Handy–Bessis bounds for the potential 1/r − r⁴ inside a hard wall at r = 2 (two dimensions, ℓ = 0)

A particle in two dimensions has H = p² + V(r) inside a hard wall at r = 2, with V = 1/r − r⁴ and ħ = 2m = 1. Its angular momentum is ℓ = 0. Bound the lowest level of this sector, E₀.

Bounds, including derived ones, are rounded outwards (lower ones down, upper ones up). Widths and widening factors come from the printed numbers.

The reduced radial function u obeys −u″ + Uu = Eu, with U = −0.25r⁻² + r⁻¹ − r⁴, and vanishes at the origin like √r. The lowest state has no node, so μₜ = ∫rᵗ Gu dr, with G = √r, are the moments of a positive measure. For a test function Gh, (H − E)Gh = GR with
  R = −h″ − r⁻¹h′ + (−r⁴ + r⁻¹ − E)h.
At E = E₀, ∫GRu dr = −σh(2), where σ = √r |u′| at r = 2. Taking h = rᵗ gives
  −μₜ₊₄ − Eμₜ + μₜ₋₁ − t²μₜ₋₂ + σ·2ᵗ = 0
With μ₀ = 1, in terms of E, μ₁, μ₋₁, μ₂, μ₃ and μ₄,
  σ = E − μ₋₁ + μ₄
  μ₅ = 1 + 2E − Eμ₁ − 3μ₋₁ + 2μ₄
  μ₆ = −4 + 4E + μ₁ − 4μ₋₁ − Eμ₂ + 4μ₄
  μ₇ = 8E − 9μ₁ − 8μ₋₁ + μ₂ − Eμ₃ + 8μ₄

Their Hankel matrix must be positive, also when weighted by 2r⁻¹ − 1. For instance,
  μ₃μ₅ − μ₄² = μ₃ + 2Eμ₃ − Eμ₁μ₃ + 2μ₃μ₄ − 3μ₃μ₋₁ − μ₄² ≥ 0
  μ₄μ₆ − μ₅² = −1 − 4E − 4E² + 2Eμ₁ + 4E²μ₁ − 8μ₄ − 4Eμ₄ + 6μ₋₁ + 12Eμ₋₁ − E²μ₁² + μ₁μ₄ + 4Eμ₁μ₄ − 6Eμ₁μ₋₁ − Eμ₂μ₄ + 8μ₄μ₋₁ − 9μ₋₁² ≥ 0
Where that fails, some h has R > 0 and is not negative at a wall, which the integral above forbids at E₀. At E = −0.3,
  h = −r⁴ − 20r³ + 60r² − 50.4r + 36.85
  h′ = −4r³ − 60r² + 120r − 50.4
  h″ = −12r² − 120r + 120
  R = r⁸ + 20r⁷ − 60r⁶ + 50.4r⁵ − 37.15r⁴ − 7r³ + 14r² + 224.88r − 279.345 + 87.25r⁻¹
R is positive for 0 < r < 2, with minimum 0.27 at r ≈ 1.58. As h > 0 too, the local energy E + R/h exceeds E, and E₀ > −0.3 (Barta).
At E = 0.52,
  h = r⁸ + 30r⁷ − 190r⁶ + 420r⁵ − 475r⁴ + 270r³ − 53r² + 85.5r + 105.1
  h′ = 8r⁷ + 210r⁶ − 1140r⁵ + 2100r⁴ − 1900r³ + 810r² − 106r + 85.5
  h″ = 56r⁶ + 1260r⁵ − 5700r⁴ + 8400r³ − 5700r² + 1620r − 106
  R = −r¹² − 30r¹¹ + 190r¹⁰ − 420r⁹ + 474.48r⁸ − 284.6r⁷ + 117.8r⁶ − 1963.9r⁵ + 7401.9r⁴ − 11115.4r³ + 7897.56r² − 2527.46r + 242.848 + 19.6r⁻¹
R is positive for 0 < r < 2, with minimum 0.99 at r ≈ 1.08. Also h > 0, so E₀ > 0.52.
At E = 3,
  h = −r⁴ + 3r³ + 2r² − 6r − 3.9
  h′ = −4r³ + 9r² + 4r − 6
  h″ = −12r² + 18r + 4
  R = r⁸ − 3r⁷ − 2r⁶ + 6r⁵ + 6.9r⁴ − 10r³ + 13r² − 7r − 2.3 + 2.1r⁻¹
R is positive for 0 < r < 2, with minimum 0.72 at r ≈ 0.597. Here h(2) = 0.1, and h changes sign at r ≈ 1.98. Kept only where h < 0, so that hR < 0, the test function is a trial state of energy below E, so E₀ < 3.
At E = 0.6,
  h = −r⁸ + 20r⁶ − 58r⁵ + 80.6r⁴ − 61r³ + 26r² − 27.7r − 18.19
  h′ = −8r⁷ + 120r⁵ − 290r⁴ + 322.4r³ − 183r² + 52r − 27.7
  h″ = −56r⁶ + 600r⁴ − 1160r³ + 967.2r² − 366r + 52
  R = r¹² − 20r¹⁰ + 58r⁹ − 80r⁸ + 60r⁷ + 26r⁶ + 82.5r⁵ − 808.17r⁴ + 1567.2r³ − 1366.2r² + 591.62r − 120.786 + 9.51r⁻¹
R is positive for 0 < r < 2, with minimum 0.011 at r ≈ 1.34. Here h(2) = 0.01, and h changes sign just inside the wall, so E₀ < 0.6.
The table has the best bounds found as more moments are used, each with an exactly checked h. Diagonalization guides the search for E. The interval's width is relative to the first excitation energy in this sector, E₁ − E₀ ≈ 6.61.

moments up to | matrix size | E₀ | width | seconds
r⁴ | 3 | ≥ −15.6 | — | 0.03
r⁶ | 4 | ≥ −3.5 | — | 0.04
r⁸ | 5 | [−0.1, 2.4] | 0.38 | 0.04
r¹⁰ | 6 | [0.37, 0.84] | 0.071 | 0.05
r¹² | 7 | [0.539, 0.590] | 0.0077 | 0.06
r¹⁴ | 8 | [0.567, 0.5769] | 0.0015 | 0.07
r¹⁶ | 9 | [0.57284, 0.57309] | 3.8×10⁻⁵ | 0.1
r²⁰ | 11 | [0.5729367, 0.5729381] | 2.1×10⁻⁷ | 0.1

With moments up to r¹⁰: leaving out the matrix weighted by 2r⁻¹ − 1 widens the interval to [−0.1, 0.85], by a factor of 2.0.

Let E* be the lowest level for ℓ = 1. With test functions r^(3/2) h, and now μₜ = ∫rᵗ r^(3/2) u dr and σ = r^(3/2) |u′| at r = 2,
  R = −h″ − 3r⁻¹h′ + (−r⁴ + r⁻¹ − E)h
  −μₜ₊₄ − Eμₜ + μₜ₋₁ − t(t + 2)μₜ₋₂ + σ·2ᵗ = 0
  σ = E − μ₋₁ + μ₄
  μ₅ = 1 + 2E − Eμ₁ − 5μ₋₁ + 2μ₄
  μ₆ = −8 + 4E + μ₁ − 4μ₋₁ − Eμ₂ + 4μ₄
At E = 1.5,
  h = r⁶ − 6r⁵ + 14.2r⁴ − 18.23r³ + 12.76r² − 4.3r + 4.2003
  h′ = 6r⁵ − 30r⁴ + 56.8r³ − 54.69r² + 25.52r − 4.3
  h″ = 30r⁴ − 120r³ + 170.4r² − 109.38r + 25.52
  R = −r¹⁰ + 6r⁹ − 14.2r⁸ + 18.23r⁷ − 14.26r⁶ + 14.3r⁵ − 79.5003r⁴ + 251.545r³ − 378.17r² + 292.66r − 112.68045 + 17.1003r⁻¹
R is positive for 0 < r < 2, with minimum 0.0028 at r ≈ 1.58. Also h > 0, so E* > 1.5.
At E = 1.6,
  h = −r⁶ + 5.5r⁵ − 11r⁴ + 10.2r³ − 2.43r² − 2.63r − 2.6194
  h′ = −6r⁵ + 27.5r⁴ − 44r³ + 30.6r² − 4.86r − 2.63
  h″ = −30r⁴ + 110r³ − 132r² + 61.2r − 4.86
  R = r¹⁰ − 5.5r⁹ + 11r⁸ − 10.2r⁷ + 4.03r⁶ − 7.17r⁵ + 73.7194r⁴ − 219.82r³ + 278.088r² − 151.222r + 21.00104 + 5.2706r⁻¹
R is positive for 0 < r < 2, with minimum 0.0050 at r ≈ 1.43. Here h(2) = 0.0006, and h changes sign just inside the wall, so E* < 1.6.
Moments up to r²⁰ put E* in [1.54744855, 1.54744935], and E* − E₀ in [0.97451045, 0.97451265].